Moment hierarchy for a compass–Γ-type model on a partly bond-decorated ruby lattice, K = (1, 1), Γ = 1

Spins 1/2 with Pauli matrices σ = (X, Y, Z) sit on the infinite ruby lattice with an extra site on each bond of one kind. Its 2D cell has twelve sites (A1 to A6, B1 to B6), and B5(−1,0) is B5 shifted by (−1,0) cells. Each cell's 18 bonds form two symmetry classes:
class 1, K₁ = 1: x-bonds A1–A2, A1–A6, A2–A6, A3–A4, A3–A5, A4–A5 (original bonds, making triangles)
class 2, K₂ = 1: y-bonds A1–B1, A2–B4, A3–B2, A4–B5(−1,0), A5–B3(0,−1), A6–B6; z-bonds A1–B3, A2–B2, A3–B6(0,−1), A4–B1, A5–B4(−1,0), A6–B5 (making dodecagons)
H = Σ K σᵞᵢσᵞⱼ + Γ Σ (σᵅᵢσᵝⱼ + σᵝᵢσᵅⱼ) counts each bond once, with Γ = 1. Here γ is the bond's own axis, and α and β are the other two. Bound the ground-state energy per site, e.

Bounds and proved ranges are rounded outwards (lower ends down, upper ends up). Gaps and percentages come from the printed numbers.

Let k₁, k₂ be the means of ⟨σᵞσᵞ⟩ over each class and g₁, g₂ those of ⟨σᵅσᵝ + σᵝσᵅ⟩ over each class. Then e = 0.5 k₁ + k₂ + 0.5 g₁ + g₂. A symmetry that permutes the bonds' axes permutes X, Y and Z with them, by a rotation that includes time reversal if the permutation is odd. One bond is diagonal in Bell states, with levels −1, −1, −1, 3. Term by term, e ≥ −(3/2) × 1 = −1.5000.

Any state bounds e from above. These repeat a unit along the given cell vectors, perhaps with commuting or disjoint gates on top, so that interval arithmetic can evaluate them on the infinite lattice.
optimized unit | repeated by | e ≤
24 unentangled spins | (1,0) (1,−2) | −1.3930
24 spins with 36 commuting gates exp(−iθSᶻSᶻ), one a bond, in local axes | (1,0) (1,−2) | −1.3943
one 16-site and one 8-site cluster | (1,0) (1,−2) | −1.3945
one 16-site and one 8-site cluster joined by four 4-site, two 3-site and one 2-site gate | (1,0) (1,−2) | −1.3947

The matrix ⟨P†Q⟩ over any list of operators is positive semidefinite in every state. A ground state averaged over symmetries keeps its energy, so entries can be equated under translations and 12 point operations, and many vanish or coincide by spin symmetries and time reversal. Optimizing over the remaining entries, or moments, is a semidefinite program, whose dual certificate is verified in interval arithmetic. Lists are centred on A1 and B1, with 1 included, and reach is the sum of an operator's sites' distances from the centre, in bonds. For example, with A1, A2, B1, B3 as sites 0 to 3, the matrix's real part includes
P \ Q | X₀ | X₁ | Y₃ | iZ₀Y₂ | iZ₀Z₁
X₀ | 1 | k₁ | ⟨X₀Y₃⟩ | k₂ | ⟨Y₀Z₁⟩
X₁ | k₁ | 1 | ⟨X₁Y₃⟩ | 0 | ⟨Z₀Y₁⟩
Y₃ | ⟨X₀Y₃⟩ | ⟨X₁Y₃⟩ | 1 | 0 | 0
iZ₀Y₂ | k₂ | 0 | 0 | 1 | ⟨Z₁Y₂⟩
iZ₀Z₁ | ⟨Y₀Z₁⟩ | ⟨Z₀Y₁⟩ | 0 | ⟨Z₁Y₂⟩ | 1

rung | operators added (how many at each centre) | moments | e ≥ | relative gap to −1.3947 | uncertified k₁, k₂, g₁, g₂ | seconds
1 | X, Y, Z to reach 1 (15+9); H's own bond strings to reach 1 (12+6) | 45 | −1.4879 | 6.7% | −0.04, −0.39, −0.95, −0.60 | <0.1
2 | X, Y, Z to reach 3 (57+54); H's own bond strings to reach 6 (72+60) | 739 | −1.4861 | 6.6% | −0.02, −0.38, −0.96, −0.61 | 0.4
3 | other Pauli strings on bonds to reach 2 (30+12) | 1396 | −1.4196 | 1.8% | −0.05, −0.35, −0.85, −0.62 | 1
4 | X, Y, Z to reach 8 (315+312); other Pauli strings on bonds to reach 4 (66+60) | 3949 | −1.4124 | 1.3% | −0.05, −0.35, −0.85, −0.61 | 49

Starting from rung 3's −1.4196, each group of operators is either dropped or extended by one shell, and the extensions' gains were used to choose rung 4:
operators | e ≥ if dropped | next reach (how many) | moments | e ≥ if extended
X, Y, Z | −1.4500 | 4 (90+84) | 1603 | −1.4159
H's own bond strings | −1.4335 | 7 (108+96) | 2116 | −1.4195
other Pauli strings on bonds | −1.4861 | 3 (66+48) | 2308 | −1.4170
Dropping other Pauli strings on bonds costs most, 0.0665 or 267% of that rung's gap. Of the extensions that were run, that of X, Y, Z gains most, 0.0037 or 15% of that rung's gap.

Rung 4 raises the −1.5000 found by hand to −1.4124, with a separate certificate that isn't printed. So −1.4124 ≤ e ≤ −1.3947. Diagonalizing 12 sites with periods (1,0) (0,1) gives an uncertified −1.3695, which the upper bound rules out for the infinite lattice. Minimizing and maximizing a mean under rung 3 and e ≤ −1.3947 bounds it too.
symmetry-averaged mean | rung 4, uncertified | best trial state | proved range
k₁ | −0.054 | −0.076 | −0.188 to 0.114
k₂ | −0.350 | −0.355 | −0.508 to −0.148
g₁ | −0.848 | −0.794 | not run
g₂ | −0.611 | −0.605 | −0.807 to −0.438

At other values of Γ, rung 3 and a state with commuting gates, its repeating unit and angles chosen afresh for each row, give these bounds, beside the rung's uncertified means:
Γ | e ≥ | e ≤ | relative gap | k₁ | k₂ | g₁ | g₂
0.25 | −0.8568 | −0.7638 | 12% | −0.23 | −0.63 | −0.46 | −0.24
0.5 | −0.9970 | −0.9384 | 6.2% | −0.19 | −0.58 | −0.60 | −0.35
0.75 | −1.1844 | −1.1532 | 2.7% | −0.12 | −0.49 | −0.75 | −0.47
1.25 | −1.7029 | −1.6506 | 3.2% | −0.01 | −0.20 | −0.89 | −0.75
1.5 | −2.0152 | −1.9504 | 3.3% | 0.01 | −0.09 | −0.90 | −0.84
2 | −2.6873 | −2.5884 | 3.8% | 0.03 | 0.07 | −0.90 | −0.94